Lowest level of a dodecomino with free, attractive and hard walls

· · · A B
· C · D ·
E F G H ·
I J K L ·

In the union of these 12 unit squares, a particle has the energy ∫|∇ψ|² + ∮αψ², so that ∂ψ/∂n + αψ = 0 on the boundary. Here α = ∞ (hard, ψ = 0) along the left of AD; α = −1 along the right of C and the right of B; and α = 0 (free, or Neumann) on every other wall. Bound the lowest eigenvalue λ, in the continuum, and decide its sign. How does λ respond to a change of one wall?

Bounds are rounded outwards (lower ones down, upper ones up). Gaps come from the printed numbers.

Along a straight run of squares, the energy per unit probability is at least the lowest level of an interval with the same length and end coefficients.

direction | runs | length | α at the ends | level ≥
along x | AB | 2 | −1, ∞ | −0.917
along x | C | 1 | −1, 0 | −1.440
along x | D | 1 | 0, ∞ | 2.467
along x | EFGH, IJKL | 4 | 0, 0 | 0
along y | ADHL | 4 | 0, 0 | 0
along y | B | 1 | 0, 0 | 0
along y | CFJ | 3 | 0, 0 | 0
along y | EI, GK | 2 | 0, 0 | 0

No square's two runs are cheaper than C's, so slicing gives λ ≥ −1.44.

From above, try a piecewise bilinear ψ with these corner values:

· · · 0 3 9
· 0 0 0 2 9
0 0 0 0 0 ·
0 0 0 0 0 ·
0 0 0 0 0 ·

Summed over A to L, ∫|∇ψ|² = (40 + 256 + 0 + 16 + 0 + 0 + 0 + 0 + 0 + 0 + 0 + 0)/6 = 52 and ∫ψ² = (76 + 1318 + 0 + 16 + 0 + 0 + 0 + 0 + 0 + 0 + 0 + 0)/36 = 235/6. The integral of ψ² is 81 where α = −1. So λ ≤ −174/235 ≤ −0.7404.

Hersch's method gives each shared edge its own number p, and adds p∫ψ² over that edge to the energy on one side and −p∫ψ² on the other, which changes nothing in total. Each square then separates into intervals with these Robin coefficients at their ends (α at walls), and λ is at least the lowest square's level. The table gives each interval's two coefficients and its ground state, with rounded constants and coordinates measured within the square, and adds up the exact levels, each rounded down.

square | x ends: ground state | y ends: ground state | level ≥
A | (∞, −1.57): sinh(1.38x) | (1.8, 0): cos(1.04(1−y)) | −1.918 + 1.091 = −0.827
B | (1.57, −1): sinh(0.921x + 0.67) | (0, 0): 1 | −0.848
C | (0, −1): cosh(1.20x) | (0.75, 0): cos(0.771(1−y)) | −1.440 + 0.594 = −0.846
D | (∞, 0): sin(πx/2) | (1.24, −1.8): cosh(1.82y + 0.83) | 2.467 − 3.306 = −0.839
E | (0, −0.81): cosh(1.04x) | (0.26, 0): cos(0.489(1−y)) | −1.084 + 0.238 = −0.846
F | (0.81, −0.47): sinh(0.191x + 0.24) | (0.26, −0.75): cosh(0.900y + 0.30) | −0.037 − 0.811 = −0.848
G | (0.47, −1.1): cosh(1.19x + 0.42) | (0.72, 0): cos(0.759(1−y)) | −1.421 + 0.576 = −0.845
H | (1.1, 0): cos(0.890(1−x)) | (0.85, −1.24): cosh(1.28y + 0.80) | 0.792 − 1.637 = −0.845
I | (0, −0.47): cosh(0.744x) | (0, −0.26): cosh(0.533y) | −0.554 − 0.285 = −0.839
J | (0.47, −0.67): cosh(0.742x + 0.75) | (0, −0.26): cosh(0.533y) | −0.551 − 0.285 = −0.836
K | (0.67, −0.34): sin(0.303x + 0.43) | (0, −0.72): cosh(0.965y) | 0.092 − 0.931 = −0.839
L | (0.34, 0): cos(0.552(1−x)) | (0, −0.85): cosh(1.07y) | 0.304 − 1.155 = −0.851

Hence λ ≥ −0.851, set by L. Subdividing tightens this. Each row below uses the optimal p on its grid for the lower bound, and Rayleigh–Ritz with piecewise biquadratic functions for the upper one. The best trial state's kinetic energy is 1.46. Graded parts grow as 1:3:5:… from both ends.

parts per side | numbers p | functions | lower | upper | gap/kinetic energy | time
1 | 14 | 64 | −0.847 | −0.817 | 2.1% | 8 ms
2 equal | 76 | 224 | −0.838 | −0.823 | 1.0% | 20 ms
4 graded | 344 | 832 | −0.8305 | −0.8267 | 0.26% | 40 ms
8 graded | 1456 | 3200 | −0.8283 | −0.8272 | 0.075% | 0.1 s
16 graded | 5984 | 12544 | −0.82758 | −0.82731 | 0.018% | 0.5 s

The attraction pulls λ below zero, which the bilinear trial state is the first to prove.

With a single wall changed, the same two methods give these enclosures of λ, for seven of the twelve walls.

wall | α | lower | upper
left of AD | ∞ → 0 | −0.9445 | −0.9440
right of C | −1 → 0 | −0.8278 | −0.8272
right of B | −1 → 0 | −0.4513 | −0.4483
left of EI | 0 → ∞ | −0.8278 | −0.8272
bottom of IJKL | 0 → ∞ | −0.8278 | −0.8272
top of E | 0 → ∞ | −0.8278 | −0.8272
top of G | 0 → ∞ | −0.8277 | −0.8272